Ising model on the breathing kagome lattice: how to share the energy among clusters

The infinite breathing kagome lattice has sites (0,0), (2,0), (0,2), repeated with periods (5,0) and (0,5), with metric R² = x² + xy + y². Each site has a spin σ = ±1, and H = Σ J σᵢσⱼ, counting each pair once, with couplings labelled by symmetry class.

class | R² | example | pairs per site
1 | 4 | (0,0) to (2,0) | 1
2 | 9 | (−3,0) to (0,0) | 1
3 | 19 | (−3,0) to (0,2) | 2

Bound the ground-state energy per site, E₀, for (J₁, J₂, J₃) = (5, 3, −2), (5, 1, 1) and (4, −1, 1).

With spatial averages C = ⟨σᵢσⱼ⟩, the energy per site is E = J₁C₁ + J₂C₂ + 2J₃C₃. If a cluster's energy ε averages to E over its symmetry images, then E₀ ≥ min ε. Equal shares divide each coefficient by the number of such terms in the cluster. Optimized shares, from a linear program, move weight between terms that are congruent under the lattice's symmetries. Consistent marginals also allow differences of congruent products that are not in H, which average to zero too. Every bound is checked exactly on all states. The clusters need not be nested, and a site's letter also stands for its value.

sites | cluster | terms in C₁, C₂, C₃ | states up to symmetry
6 | a (2,0), b (5,0), c (0,2), d (5,2), e (0,5), f (2,5) | 3, 3, 6 | 16
7 | a (5,−3), b (2,0), c (5,0), d (0,2), e (5,2), f (0,5), g (2,5) | 3, 5, 6 | 72
9 | a (0,0), b (2,0), c (5,0), d (7,0), e (0,2), f (5,2), g (0,5), k (2,5), l (0,7) | 9, 3, 6 | 104
12 | a (5,−3), b (0,0), c (2,0), d (5,0), e (7,0), f (0,2), g (5,2), k (−3,5), l (0,5), m (2,5), o (5,5), p (0,7) | 9, 9, 12 | 752

The 6-site cluster can be checked by hand. The table below lists its states up to symmetry and a flip of all spins, with their sums of the terms in C₁, C₂, C₃, and their energies.
For (5, 3, −2), equal shares for (C₁, C₂, C₃) are (5/3, 1, −2/3), which gives ε₁ ≥ −12.
For (5, 1, 1), equal shares are (5/3, 1/3, 1/3), which gives ε₂ ≥ −16/3.
For (4, −1, 1), equal shares are (4/3, −1/3, 1/3), which gives ε₃ ≥ −5.

abcdef | sums of its terms | 3ε₁ | 3ε₂ | 3ε₃
++++++ | 3, 3, 6 | 12 | 24 | 15
+++++− | 1, 1, 2 | 4 | 8 | 5
++++−− | 3, −1, −2 | 16 | 12 | 11
+++−+− | −1, 3, −2 | 8 | −4 | −9
+++−−+ | −1, −1, 2 | −12 | −4 | −1
+++−−− | 1, 1, −2 | 12 | 4 | 1
++−−++ | −1, −1, −2 | −4 | −8 | −5
++−−+− | −3, 1, −2 | −8 | −16 | −15
+−++−− | 1, −3, −2 | 0 | 0 | 5
+−−++− | −3, −3, 6 | −36 | −12 | −3

For (5, 3, −2), take σ = +1 only where x − y ≡ 0, 7, 8 mod 15 (9-site cell). Its moments (C₁, C₂, C₃) are (−1/3, −1/3, 1), so E₀ ≤ −20/3. The table gives a lowest state of each cluster under equal shares, and its lower bounds. Gaps, in brackets, are relative to the ordering energy (a uniformly random configuration’s energy minus this one’s), 20/3. Consistent marginals gain nothing over optimized shares on these clusters. An entry “same” repeats the bound to its left.

sites | lowest state | equal | optimized
6 | +−−++− | −12 (80%) | same
7 | ++−−++− | −54/5 (62%) | −22/3 (10%)
9 | ++−+−++−+ | −26/3 (30%) | −20/3
12 | +++−+−+++−++ | −20/3 | same

So E₀ = −20/3. On 7 sites equal shares pick ++−−++−, which, averaged over the cluster's symmetries, gives ⟨ab⟩ = 0 but ⟨df⟩ = −1, although these are congruent.

For (5, 1, 1), take σ = +1 only where y ≡ 2 mod 5 (3-site cell). Its moments are (−1/3, −1/3, −1/3), so E₀ ≤ −8/3. Gaps, in brackets, are relative to the ordering energy, 8/3. Consistent marginals gain nothing over optimized shares on these clusters.

sites | lowest state | equal | optimized
6 | ++−−+− | −16/3 (100%) | same
7 | +−−+++− | −88/15 (120%) | −16/3 (100%)
9 | ++−+−−++− | −10/3 (25%) | −8/3
12 | +−++−−−++++− | −26/9 (8.3%) | −8/3

So E₀ = −8/3.

For (4, −1, 1), take σ = −1 only where y ≡ 0, 7 mod 10 (6-site cell). Its moments are (−1/3, 1, −1/3), so E₀ ≤ −3. Gaps, in brackets, are relative to the ordering energy, 3. Consistent marginals gain nothing over optimized shares on these clusters.

sites | lowest state | equal | optimized
6 | ++−−+− | −5 (67%) | same
7 | +++−−+− | −79/15 (76%) | −5 (67%)
9 | ++++−−−−+ | −3 | same
12 | +−++−+−++−+− | −29/9 (7.4%) | −3

So E₀ = −3.

The linear programs for the two largest clusters took 0.05 s on 9 sites and 0.2 s on 12 sites.